Temple and Schur bounds for Ni₃Cu as a triangle with a dangling site

Sites 1, 2, 4 are Ni²⁺ (s = 1); site 3 is Cu²⁺ (s = 1/2). H = Σ J Sᵢ·Sⱼ over 4 bonds (model values, cm⁻¹):
J = 80 on 2–3
J = 50 on 1–3
J = 40 on 3–4
J = 9 on 1–2
Bound E(S), the lowest energy of total spin S, and find the ground state's spin.

Bounds are rounded outwards (lower ones down, upper ones up), and the squared elements w and the terms of Schur's sum are rounded up. Errors and differences come from the printed numbers.

With S(…) summing spins, H is H₀ = 9 S₁·S₂ + 50 S(1,2,4)·S₃ plus V = 30 S₂·S₃ − 10 S₃·S₄. If S(1,2) and S(1,2,4) have spins a and b, H₀ has Kambe's levels ε = 4.5 a(a+1) − 25 b(b+1) + 25 S(S+1) − 36.75. Piece by piece,
  30 S₂·S₃ ≥ −30×(1/2)×(1 + 1) = −30
  −10 S₃·S₄ ≥ −10×(1/2)×1 = −5
So V ≥ −30 − 5 = −35.

By Weyl, a sector's nth level is at least its nth ε − 35; ρ is this bound for n = 2. Its first Kambe state has ⟨H⟩ = η ≥ E, where each bond of V adds J × projection factors × the dot product of the groups it joins. V's squared elements w to other states follow from 6j symbols, and only nonzero ones are listed. Temple gives E ≥ η − Σw/(ρ − η) if η < ρ. The Schur complement gives E ≥ L if L < ρ and Σ w/(ε − 35 − L) ≤ η − L.

S = 5/2, 3 multiplets: (a, b) = (2, 3) at ε = −91, (1, 2) at 41, (2, 2) at 59.
  η = −91 + 30×(1/3)×(−2) − 10×(1/3)×(−2) = −313/3, between −104.334 and −104.333, and ρ = 6.
  To (1, 2) at 41: w = 30²×7/24 = 262.5
  To (2, 2) at 59: w = (30 + 2×10)²×7/72 < 243.1
  Temple: E ≥ −104.334 − 505.6/110.333 ≥ −108.92.
  Schur: L = −108.47 works, as 262.5/114.47 + 243.1/132.47 ≤ 2.294 + 1.836 = 4.13 ≤ 4.136.

S = 3/2, 5 multiplets: (a, b) = (1, 2) at ε = −84, (2, 2) at −66, (0, 1) at 7, (1, 1) at 16, …
  η = −84 + 30×(1/4)×(−3/2) − 10×(1/2)×(−3/2) = −87.75, and ρ = −101.
  To (2, 2) at −66: w = 30²×3/64 < 42.19
  To (0, 1) at 7: w = 30²×5/12 = 375
  To (1, 1) at 16: w = (30 + 2×10)²×5/64 < 195.4
  To (2, 1) at 34: w = 30²×1/192 = 4.6875
  Temple fails, as η ≥ ρ.
  Schur: L = −105.14 works, as 42.19/4.14 + 375/77.14 + 195.4/86.14 + 4.6875/104.14 ≤ 10.191 + 4.862 + 2.269 + 0.046 = 17.368 ≤ 17.39.

S = 1/2, 4 multiplets: (a, b) = (0, 1) at ε = −68, (1, 1) at −59, (2, 1) at −41, (1, 0) at −9.
  η = −68 + 0 − 10×(−1) = −58, and ρ = −94.
  To (1, 1) at −59: w = 30²×1/3 = 300
  To (1, 0) at −9: w = 30²×1/6 = 150
  Temple fails, as η ≥ ρ.
  Schur: L = −101.37 works, as 300/7.37 + 150/57.37 ≤ 40.706 + 2.615 = 43.321 ≤ 43.37.

Diagonalization certifies −107.526 ≤ E(5/2) ≤ −107.525. Errors from that upper end, relative to η − E ≈ −104.333 + 107.525 = 3.192, with Schur and Ritz keeping the lowest Kambe states exactly:
  Weyl: ≥ −126 (579%)
  Temple: ≥ −108.92 (44%)
  1 state: ≥ −108.47 (30%), ≤ −104.333 (100%)
  2 states: ≥ −108.02 (16%), ≤ −106.08 (45%)
Second-order perturbation theory, −104.333 − 262.5/132 − 243.1/150 ≈ −107.94, is too low by 13% of η − E.

For other spins Weyl gives E(7/2) ≥ 49 from (2, 3). So S = 5/2 is lowest, by between −105.14 + 107.525 = 2.385 and −87.75 + 107.526 = 19.776 cm⁻¹.